Cluster expansion of a lattice gas on the square bilayer: how to share the energy among clusters

The infinite square bilayer consists of the integer points (x, y, z) with z = 0 or 1, with metric R² = x² + y² + z². Each site has an occupation n = 0 or 1, and H = Σ V nᵢnⱼ + Σ W nᵢnⱼnₖ − Σ μ nᵢ, counting each pair once, with couplings labelled by symmetry class. W₁ acts on every image of the right triangle (0,0,0), (1,0,0), (0,0,1) (4 per site). W₂ acts on every image of the right triangle (0,0,0), (1,0,0), (0,1,0) (4 per site).

class | R² | example | pairs per site
1 | 1 | (0,0,0) to (1,0,0), Δz = 0 | 2
1′ | 1 | (0,0,0) to (0,0,1), Δz = ±1 | 1/2

Bound the ground-state energy per site, E₀, for (V₁, V₁′, W₁, W₂, μ) = (3, −1, 1, −1, 7), (4, 1, 1, 2, 26) and (4, −2, −1, 1, 13).

With spatial averages θ = ⟨n⟩, P = ⟨nᵢnⱼ⟩ and T = ⟨nᵢnⱼnₖ⟩, the energy per site is E = 2V₁P₁ + (1/2)V₁′P₁′ + 4W₁T₁ + 4W₂T₂ − μθ. If a cluster's energy ε averages to E over its symmetry images, then E₀ ≥ min ε. Equal shares divide each coefficient by the number of such terms in the cluster. Optimized shares, from a linear program, move weight between terms that are congruent under the lattice's symmetries. Consistent marginals also allow differences of congruent products that are not in H, which average to zero too. Every bound is checked exactly on all states. The clusters need not be nested, and a site's letter also stands for its value.

sites | cluster | terms in θ, P₁, P₁′, T₁, T₂ | states up to symmetry
6 | a (0,−1,0), b (−1,0,0), c (0,0,0), d (1,0,0), e (0,1,0), f (0,0,1) | 6, 4, 1, 4, 4 | 24
8 | a (0,0,0), b (1,0,0), c (0,1,0), d (1,1,0), e (0,0,1), f (1,0,1), g (0,1,1), k (1,1,1) | 8, 8, 4, 16, 8 | 34
10 | a (0,−1,0), b (−1,0,0), c (0,0,0), d (1,0,0), e (0,1,0), f (0,−1,1), g (−1,0,1), k (0,0,1), l (1,0,1), m (0,1,1) | 10, 8, 5, 16, 8 | 123
12 | a (0,0,0), b (1,0,0), c (2,0,0), d (0,1,0), e (1,1,0), f (2,1,0), g (0,0,1), k (1,0,1), l (2,0,1), m (0,1,1), o (1,1,1), p (2,1,1) | 12, 14, 6, 28, 16 | 592

The 8-site cluster can be checked by hand. The table below lists its states up to symmetry, with their sums of the terms in θ, P₁, P₁′, T₁, T₂, and their energies.
For (3, −1, 1, −1, 7), equal shares for (θ, P₁, P₁′, T₁, T₂) are (−7/8, 3/4, −1/8, 1/4, −1/2), which gives ε₁ ≥ −15/4.
For (4, 1, 1, 2, 26), equal shares are (−13/4, 1, 1/8, 1/4, 1), which gives ε₂ ≥ −13.
For (4, −2, −1, 1, 13), equal shares are (−13/8, 1, −1/4, −1/4, 1/2), which gives ε₃ ≥ −15/2.

abcdefgk | sums of its terms | 8ε₁ | 8ε₂ | 8ε₃
00000000 | 0, 0, 0, 0, 0 | 0 | 0 | 0
00000001 | 1, 0, 0, 0, 0 | −7 | −26 | −13
00000011 | 2, 1, 0, 0, 0 | −8 | −44 | −18
00000110 | 2, 0, 0, 0, 0 | −14 | −52 | −26
00000111 | 3, 2, 0, 0, 1 | −13 | −54 | −19
00001111 | 4, 4, 0, 0, 4 | −20 | −40 | −4
00010001 | 2, 0, 1, 0, 0 | −15 | −51 | −28
00010010 | 2, 0, 0, 0, 0 | −14 | −52 | −26
00010011 | 3, 1, 1, 1, 0 | −14 | −67 | −35
00010110 | 3, 0, 0, 0, 0 | −21 | −78 | −39
00010111 | 4, 2, 1, 2, 1 | −17 | −75 | −38
00011000 | 2, 0, 0, 0, 0 | −14 | −52 | −26
00011001 | 3, 0, 1, 0, 0 | −22 | −77 | −41
00011010 | 3, 1, 0, 0, 0 | −15 | −70 | −31
00011011 | 4, 2, 1, 1, 1 | −19 | −77 | −36
00011110 | 4, 2, 0, 0, 1 | −20 | −80 | −32
00011111 | 5, 4, 1, 2, 4 | −24 | −61 | −23
00110011 | 4, 2, 2, 4, 0 | −10 | −78 | −48
00110101 | 4, 2, 1, 2, 0 | −13 | −83 | −42
00110110 | 4, 1, 1, 1, 0 | −21 | −93 | −48
00110111 | 5, 3, 2, 5, 1 | −13 | −86 | −51
00111100 | 4, 2, 0, 0, 0 | −16 | −88 | −36
00111101 | 5, 3, 1, 2, 1 | −18 | −93 | −43
00111111 | 6, 5, 2, 6, 4 | −18 | −70 | −38
01100110 | 4, 0, 2, 0, 0 | −30 | −102 | −56
01100111 | 5, 2, 2, 2, 1 | −25 | −100 | −53
01101001 | 4, 0, 0, 0, 0 | −28 | −104 | −52
01101011 | 5, 2, 1, 2, 1 | −24 | −101 | −51
01101111 | 6, 4, 2, 4, 4 | −28 | −82 | −42
01110111 | 6, 4, 3, 8, 2 | −13 | −89 | −60
01111011 | 6, 4, 2, 6, 2 | −16 | −94 | −54
01111110 | 6, 4, 2, 4, 2 | −20 | −98 | −50
01111111 | 7, 6, 3, 10, 5 | −16 | −71 | −49
11111111 | 8, 8, 4, 16, 8 | −12 | −44 | −48

For (3, −1, 1, −1, 7), take particles only where x + y ≡ 0 mod 2 (4-site cell). Its moments (θ, P₁, P₁′, T₁, T₂) are (1/2, 0, 1/2, 0, 0), so E₀ ≤ −15/4. The table gives a lowest state of each cluster under equal shares, and its lower bounds. Gaps, in brackets, are relative to the ordering energy (a uniformly random configuration’s energy minus this one’s), −17/8 + 15/4 = 13/8. Consistent marginals gain nothing over optimized shares on these clusters. An entry “same” repeats the bound to its left.

sites | lowest state | equal | optimized
6 | 110111 | −35/6 (128%) | −25/6 (26%)
8 | 01100110 | −15/4 | same
10 | 1101111011 | −6 (138%) | −15/4
12 | 010101010101 | −15/4 | same

So E₀ = −15/4. On 6 sites equal shares pick 110111, which, averaged over the cluster's symmetries, gives ⟨c⟩ = 0 but ⟨f⟩ = 1, although these are congruent.

For (4, 1, 1, 2, 26), take particles only where x + y + z ≡ 0 mod 2 (4-site cell). Its moments are (1/2, 0, 0, 0, 0), so E₀ ≤ −13. Gaps, in brackets, are relative to the ordering energy, −75/8 + 13 = 29/8. Consistent marginals gain nothing over optimized shares on these clusters.

sites | lowest state | equal | optimized
6 | 110111 | −65/3 (239%) | −139/10 (25%)
8 | 01101001 | −13 | same
10 | 1101111011 | −102/5 (204%) | −83/6 (23%)
12 | 010101101101 | −95/7 (16%) | −13

So E₀ = −13.

For (4, −2, −1, 1, 13), take vacancies only at (0,0,0), (0,0,1), with periods (2,0,0), (0,2,0) (8-site cell). Its moments are (3/4, 1/2, 3/4, 1/2, 1/4), so E₀ ≤ −15/2. Gaps, in brackets, are relative to the ordering energy, −19/4 + 15/2 = 11/4. Consistent marginals gain nothing over optimized shares on these clusters.

sites | lowest state | equal | optimized
6 | 110111 | −65/6 (121%) | −8 (18%)
8 | 01110111 | −15/2 | same
10 | 1101111011 | −56/5 (135%) | −8 (18%)
12 | 101111101111 | −176/21 (32%) | −15/2

So E₀ = −15/2.

The linear programs for the two largest clusters took 0.06 s on 10 sites and 0.2 s on 12 sites.